Bound states of a network with seven attractive vertices and two leads

The wires are AB, AC, DG, EF, FG of length 1; AD, BE, CD, EH of length 2. Half-infinite leads start at D and H. A continuous ψ has the energy ∫ψ′² + Σαψ(vertex)², with α = −3/2 at C; α = −1 at B, D, F, G and H; α = −1/2 at A; α = 0 at E. Count the levels λ = −κ² below the continuum, and bound them.

Bounds on λ and κ are rounded outwards (lower ones down, upper ones up), and for the supersolution κ coth κℓ is rounded down and κ/sinh κℓ up. Percentages and factors come from the printed bounds, and are rounded up.

For given vertex values, named after the vertices, the least energy is approached with ψ linear on the wires and nearly constant on the leads:

2A² + B²/2 + D² + 2E² + F² + G² − H²/2 − 2AB − 2AC − AD − BE − CD − 2DG − 2EF − EH − 2FG
= −(1/2)(H + E)² + (1/2)(B − 2A − E)² + 2(E − A/2 − F/2)² + (1/2)(F − A − 2G)² − (G + A + D)² + 2(D + A/4 − C/4)² − (1/8)(A + 7C)² + 6C².

With three negative squares, there are exactly three negative levels.

Cutting every wire at its midpoint lowers all levels, and forcing ψ = 0 at a vertex's neighbours raises the lowest. Either way, each attractive vertex is left at the centre of a star, whose κ solves one equation.

vertex | cut star | pinned star
A | κ[2 tanh(κ/2) + tanh(κ)] = 1/2, κ ≤ 0.514 | unbound: Σ1/ℓ = 5/2 ≥ 1/2
B | κ[tanh(κ/2) + tanh(κ)] = 1, κ ≤ 0.888 | unbound: Σ1/ℓ = 3/2 ≥ 1
C | κ[tanh(κ/2) + tanh(κ)] = 3/2, κ ≤ 1.133 | unbound: Σ1/ℓ = 3/2 ≥ 3/2
D | κ[1 + tanh(κ/2) + 2 tanh(κ)] = 1, κ ≤ 0.474 | unbound: Σ1/ℓ = 2 ≥ 1
F, G | κ[2 tanh(κ/2)] = 1, κ ≤ 1.044 | unbound: Σ1/ℓ = 2 ≥ 1
H | κ[1 + tanh(κ)] = 1, κ ≤ 0.64 | κ[1 + coth(2κ)] = 1, κ ≥ 0.398

So −1.29 ≤ λ₁ ≤ −0.158.

For given vertex values, the least energy plus κ²∫ψ² is a quadratic form. Its matrix Q has the diagonal α + κ×(leads) + Σκ coth κℓ and the off-diagonals −κ/sinh κℓ. At κ = 0.82, (κ coth κℓ, κ/sinh κℓ) is (1.214, 0.897) for ℓ = 1; (0.884, 0.331) for ℓ = 2. Rounded down and applied to (26, 25, 50, 17, 10, 22, 25, 5), Q gives

A: 2.812×26 − 0.897×(25 + 50) − 0.331×17 = 0.21
B: 1.098×25 − 0.897×26 − 0.331×10 = 0.818
C: 0.598×50 − 0.897×26 − 0.331×17 = 0.951
D: 2.802×17 − 0.331×(26 + 50) − 0.897×25 = 0.053
E: 2.982×10 − 0.331×(25 + 5) − 0.897×22 = 0.156
F: 1.428×22 − 0.897×(10 + 25) = 0.021
G: 1.428×25 − 0.897×(17 + 22) = 0.717
H: 0.704×5 − 0.331×10 = 0.21

Such a positive vector with no negative row (a supersolution) makes Q positive semidefinite, so λ₁ ≥ −0.6724. In general Q has one negative pivot for each level below −κ². Take the pivots from A to H.

At κ = 0.81 they are 2.80, 0.797, 0.192, 1.52, 2.67, 1.12, 0.035, 0.196, and at 0.809 the negative one is H's −0.17, so −0.6561 ≤ λ₁ ≤ −0.6544.
At κ = 0.602 they are 2.46, 0.478, −0.295, 3.54, 2.45, 0.874, 0.078, 0.013, and at 0.601 the negative ones are C's −0.30 and H's −0.00069, so −0.3625 ≤ λ₂ ≤ −0.3612.
At κ = 0.424 they are 2.23, 0.252, −0.955, 2.44, 2.02, 0.651, −0.504, 0.0018, and at 0.423 the negative ones are C's −0.96, G's −0.51 and H's −0.00023, so −0.17978 ≤ λ₃ ≤ −0.17892.

Against those upper bounds, κ² of the deepest cut stars overstates the binding energies by at most 97%, a factor of 3.1 and a factor of 6.1, and the supersolution, with κ set just above the numerical ground state's, overstates the first by at most 2.8%.

With R the inverse of the zero-energy form's matrix, changing one α by −1/Rᵥᵥ makes that form singular, and a level passes through zero.

vertex | α | Rᵥᵥ | the count becomes
A | −1/2 | 1/6 | 4 for α < −13/2
B | −1 | 14/3 | 4 for α < −17/14 ≈ −1.21
C | −3/2 | 1/6 | 4 for α < −15/2
D | −1 | 2/3 | 4 for α < −5/2
E | 0 | 2/3 | 4 for α < −3/2
F | −1 | −1/2 | 2 for α ≥ 1
G | −1 | −5/6 | 2 for α ≥ 1/5
H | −1 | −4/3 | 2 for α ≥ −1/4